Six spin-polarized electrons on Haldane's sphere at 2l = 19 with softened Coulomb repulsion

N = 6 spin-polarized electrons share the 20 orbitals of one Landau level on a sphere, a finite shell with l = 19/2. That is the value 2l = (7/2) N − 2 of Jain's ν = 2/7 state. With n_m the number of pairs of angular momentum 2l − m (m odd), and Haldane's pseudopotentials V_m as coefficients,
H = 0.4069 n₁ + 0.287 n₃ + 0.2372 n₅ + 0.2097 n₇ + 0.1926 n₉ + 0.1811 n₁₁ + 0.1734 n₁₃ + 0.1684 n₁₅ + 0.1654 n₁₇ + 0.1641 n₁₉.
These are the rounded values for 1/√(r² + 1) (in units of e²/εℓ) in the n = 0 Landau level, with r the chord in magnetic lengths ℓ and radius √(19/2). There is no neutralizing background. Bound the ground-state energy E.

Bounds are rounded outwards (lower ones down, upper ones up), and the certificate's constant down. Gaps come from the printed numbers.

The 10 numbers n_m ≥ 0 sum to 15. Spread evenly over the pair states they give 3.8315, the mean energy of all 38,760 states. The occupations 10000000111100000001 of the L_z orbitals give E ≤ 3.4593. An unrestricted determinant (90 ms) gives E ≤ 3.3848. The best vector in 1,242 occupation states (50 ms) gives E ≤ 3.3109. Gaps to the best upper bound are given as shares of the 0.5206 gained below that mean.

Minimizing ⟨H⟩ over mean n_m, under conditions that every state obeys, bounds E from below. The rank-k density multipole has the square G_k = 6 + 2 Σ R_k(m) n_m ≥ 0, where the 6j symbol in R_k(m) = 20(−1)^m{19/2 19/2 19−m; 19/2 19/2 k} makes it a polynomial in x = (19 − m)(20 − m)/199.5 − 1: R₁ = x, R₂ = (399 x² + 2 x − 133)/264.
With G₁ alone, the minimum 3.1730 has n₅ = 1 and n₇ = 14, where R₁ ≈ 0.053, −0.218 and G₁ = 0. Dually, with rounded multipliers, every V_m ≥ 0.2318 + 0.1016 R₁, and Σ R_k n_m ≥ −3, so E ≥ 15·0.2318 − 3·0.1016 ≥ 3.1722.
With G₁ and G₂ alone, the minimum 3.2701 has n₅ = 418/45, n₇ ≈ 2.84 and n₁₉ ≈ 2.87, where R₂ ≈ −0.499, −0.434, 1.000 and G₁ = G₂ = 0. Dually, again with rounded multipliers, every V_m ≥ 0.2450 + 0.1082 R₁ + 0.0272 R₂, so E ≥ 15·0.2450 − 3·0.1354 ≥ 3.2688.
With G₁, …, G₈ alone, the minimum 3.2709 has n₅ ≈ 9.43, n₇ ≈ 2.58, n₁₇ ≈ 1.80 and n₁₉ ≈ 1.18, where R₇ ≈ −0.224, 0.307, −0.273, −1.000 and G₁ = G₂ = G₇ = 0.
Each row gives the bound, and the multipole that its minimum violates most, both from unrounded n_m.
conditions | E ≥ | gap | worst multipole | time
G_k, k ≤ 1 | 3.1730 | 26% | G₂ = −7.1 | <1 ms
G_k, k ≤ 2 | 3.2701 | 7.8% | G₁₃ = −5.4 | <1 ms
G_k, k ≤ 3 | 3.2701 | 7.8% | G₁₃ = −5.4 | <1 ms
G_k, k ≤ 4 | 3.2701 | 7.8% | G₁₃ = −5.4 | <1 ms
G_k, k ≤ 5 | 3.2701 | 7.8% | G₁₃ = −5.4 | <1 ms
G_k, k ≤ 6 | 3.2701 | 7.8% | G₁₃ = −5.4 | <1 ms
G_k, k ≤ 8 | 3.2709 | 7.7% | G₁₃ = −0.23 | 1 ms
G_k, k ≤ 10 | 3.2709 | 7.7% | G₁₃ = −0.23 | 2 ms
G_k, k ≤ 12 | 3.2709 | 7.7% | G₁₃ = −0.23 | 2 ms
G_k, k ≤ 16 | 3.2710 | 7.7% | all ≥ 0 | 3 ms
Onsager's choice, subtracting the potential's own multipole expansion, gives 2.9644 (gap 67%).

A rounded certificate for the full linear program subtracts
0.0542 G₁ + 0.0137 G₂ + 0.0002 G₁₃
from H, leaving the constant −0.408600 and pair energies ≥ 0.245270. So E ≥ 15·0.245270 − 0.408600 ≥ 3.2704. The best trial state's excess of 0.0405 over that sits, by unrounded values, in n₃ (62%), G₂ (20%), n₉ (5%), n₁₁ (4%) and n₁₃ (3%), with the other 6% in smaller terms. The unrounded certificate, which isn't printed, proves the stronger 3.2710.

For cubic O, O†O + OO† has no three-body part, so it constrains the n_m too. Its positivity for O = a†a†a† (T1: 24 blocks up to 3×3, 40 ms) leaves the bound as it is. Adding O = a†a†a (T2: 28 blocks up to 10×10, 0.1 s) gives 3.3027 (gap 1.6%). In all, 3.3027 ≤ E ≤ 3.3109, with the lower bound from the run with T2, whose own certificate isn't printed.

The mean n_m at each optimum, and the structure factor from all the unrounded n_m (uncertified):
m | x | spread evenly | linear program | + T1, T2 | best trial
1 | 0.71 | 2.92 | 0 | 0.00 | 0.01
3 | 0.36 | 2.61 | 0 | 1.84 | 2.37
5 | 0.05 | 2.29 | 9.44 | 6.10 | 4.93
7 | −0.22 | 1.97 | 2.57 | 2.64 | 2.96
9 | −0.45 | 1.66 | 0 | 0.96 | 1.33
11 | −0.64 | 1.34 | 0 | 0.62 | 0.72
13 | −0.79 | 1.03 | 0 | 0.54 | 0.70
15 | −0.90 | 0.71 | 0 | 1.09 | 0.92
17 | −0.97 | 0.39 | 1.89 | 0.93 | 0.85
19 | −1.00 | 0.08 | 1.11 | 0.27 | 0.22
G_k/6 for k = 1, …, 12, linear program: 0, 0, 0.07, 3.17, 0.46, 0.68, 0.02, 1.97, 1.35, 1.38, 0.33, 0.18.
+ T1, T2: 0.00, 0.09, 0.49, 2.08, 1.01, 0.73, 0.77, 1.17, 1.20, 0.89, 0.58, 0.41.
Best trial: 0.00, 0.10, 0.61, 1.84, 1.00, 0.90, 0.90, 1.06, 1.00, 0.84, 0.64, 0.51.

Adding ⟨H⟩ ≤ 3.3109 and extremizing each quantity proves that every ground state has ⟨n₁⟩ ≤ 0.16, 1.36 ≤ ⟨n₃⟩ ≤ 2.69, 8.50 ≤ ⟨G₄⟩ ≤ 14.31 and G₁ ≤ 0.128. As L(L + 1) = 99.75 G₁, its angular momentum is L ≤ 3, out of a possible 42.